13 repelling beads joined by 16 springs

Classical beads a to m move in three dimensions. Each of the springs ab, al, am, bc, cd, cl, cm, de, ef, fg, gh, gj, gk, hi, ij, ik has the energy r²/2, and each of the 78 pairs of beads adds 1/r³, r being their distance. Springs can cross. Enclose the lowest energy E₀.

Bounds are rounded outwards (lower ones down, upper ones up), the best c down, and energies in other dimensions up. Unless stated otherwise, gaps come from the printed bounds.

For any w > 0, 1/r³ ≥ m(w) − wr²/2 with m = (5/2)(w/3)^(3/5), and equality at w = 3/r⁵. Giving each pair a weight w leaves Σ m(w) plus a quadratic form in the positions, with the matrix Ω = L − L(w), where L is the springs' graph Laplacian and L(w) that of the weights. So Ω ⪰ 0 proves E₀ ≥ Σ m(w).

Equal weights. The degrees are 3, 2, 4, 2, 2, 2, 4, 2, 3, 2, 2, 2, 2, and det(λ − L) = λ(λ − 2)⁴(λ − 3)(λ³ − 10λ² + 27λ − 13)(λ⁴ − 11λ³ + 37λ² − 38λ + 3). Its lowest nonzero root, 0.08596, must cover the eigenvalue 13w of L(w), so w = 0.006612 (rounded down) and E₀ ≥ 4.96.

Paths. There are 16, 17, 10, 9, 8, 11, 6, 1 pairs at graph distances D = 1, 2, 3, 4, 5, 6, 7, 8. Try w = c/D⁵. By Cauchy–Schwarz a pair's r² is at most D times the sum of r² along a shortest path, so it loads each spring there by c/D⁴, shared equally among such paths. The loads, divided by c, are
cd fg: 1 + 4/16 + 5/81 + 5/256 + 7/625 + 11/1296 + 6/2401 + 1/4096 = 1.3537
de ef: 1 + 2/16 + 5/81 + 8/256 + 8/625 + 11/1296 + 6/2401 + 1/4096 = 1.242
bc cl cm gh gj gk: 1 + (7/3)/16 + (4/3)/81 + (4/3)/256 + (4/3)/625 + (10/3)/1296 + 2/2401 + (1/3)/4096 = 1.1731
ab al am hi ij ik: 1 + (4/3)/16 + (1/3)/81 + (1/3)/256 + (1/3)/625 + (1/3)/1296 + 1/2401 + (1/3)/4096 = 1.09
Loads up to 1 keep Ω ⪰ 0, so c ≈ 0.7387. The unrounded c gives m ≈ 1.07834, 0.13479, 0.03994, 0.01685, 0.00863, 0.00499, 0.00314, 0.00211 and E₀ ≥ 20.24. Testing Ω directly allows c = 0.8051, for 21.31.

Free weights. E is convex in the Gram matrix of the beads, so its minimum in 12 dimensions is easy to find, and its unrounded distances give the best w, here rounded down.
pairs | D | r | w | m | r in 3D
ab al am hi ij ik | 1 | 1.303 | 0.797 | 1.1286 | 1.30
bc cl cm gh gj gk | 1 | 1.342 | 0.688 | 1.0333 | 1.34
cd fg | 1 | 1.351 | 0.666 | 1.0133 | 1.35
de ef | 1 | 1.306 | 0.789 | 1.1218 | 1.31
ac gi | 2 | 1.632 | 0.259 | 0.5750 | 1.63
bd dl dm fh fj fk | 2 | 2.432 | 0.0352 | 0.1736 | 2.43
bl bm hj hk jk lm | 2 | 1.803 | 0.157 | 0.4258 | 1.80
ce eg | 2 | 2.657 | 0.0226 | 0.1331 | 2.66
df | 2 | 2.612 | 0.0246 | 0.1400 | 2.61
ad fi | 3 | 2.983 | 0.0127 | 0.0942 | 2.98
be eh ej ek el em | 3 | 3.656 | 0.00459 | 0.0511 | 3.66
cf dg | 3 | 3.963 | 0.00306 | 0.0401 | 3.96
ae ei | 4 | 4.289 | 0.00206 | 0.0316 | 4.29
bf dh dj dk fl fm | 4 | 4.922 | 0.00103 | 0.0209 | 4.92
cg | 4 | 5.315 | 0.000707 | 0.0166 | 5.31
af di | 5 | 5.595 | 0.000547 | 0.0143 | 5.60
bg ch cj ck gl gm | 5 | 6.249 | 0.000314 | 0.0102 | 6.25
ag ci | 6 | 6.946 | 0.000185 | 0.0074 | 6.95
bh bj bk hl hm jl jm kl km | 6 | 7.162 | 0.000159 | 0.0068 | 7.09–7.31
ah aj ak bi il im | 7 | 7.863 | 0.0000998 | 0.0051 | 7.86
ai | 8 | 8.578 | 0.0000645 | 0.0040 | 8.58
Ω has the diagonal 0.334, 0.159, 0.984, 0.395, 0.345, 0.395, 0.984, 0.159, 0.334, 0.159, 0.159, 0.159, 0.159, and exact elimination finds only the positive pivots 0.334, 0.04, 0.118, 0.128, 0.137, 0.168, 0.442, 0.02, 0.01, 0.001, 0.0002, 0.001. So E₀ ≥ 23.375. Weights of 14 digits (0.03 s) give 23.388789, and with the best of 150 descents in 3D,
23.388789 ≤ E₀ ≤ 23.388830.

Relative to the upper bound, the gap is 79% with equal weights, 13% with paths, 8.9% with the best c and 0.00018% with free weights. The relaxed optimum spans 5 dimensions (numerically), with Σx² = 128, 1.63, 1.63, 1.63, 1.63 along its principal axes. The trial has Σx² = 128, 3.25, 3.25. Of the gap, from unrounded values, under 0.1% is the quadratic form Ω, and the tangents lose over 99.9%, led by the row of bh (over 99.9%). The best energies found in 1D (70.1416) and in 2D (25.7452) obey the same bound.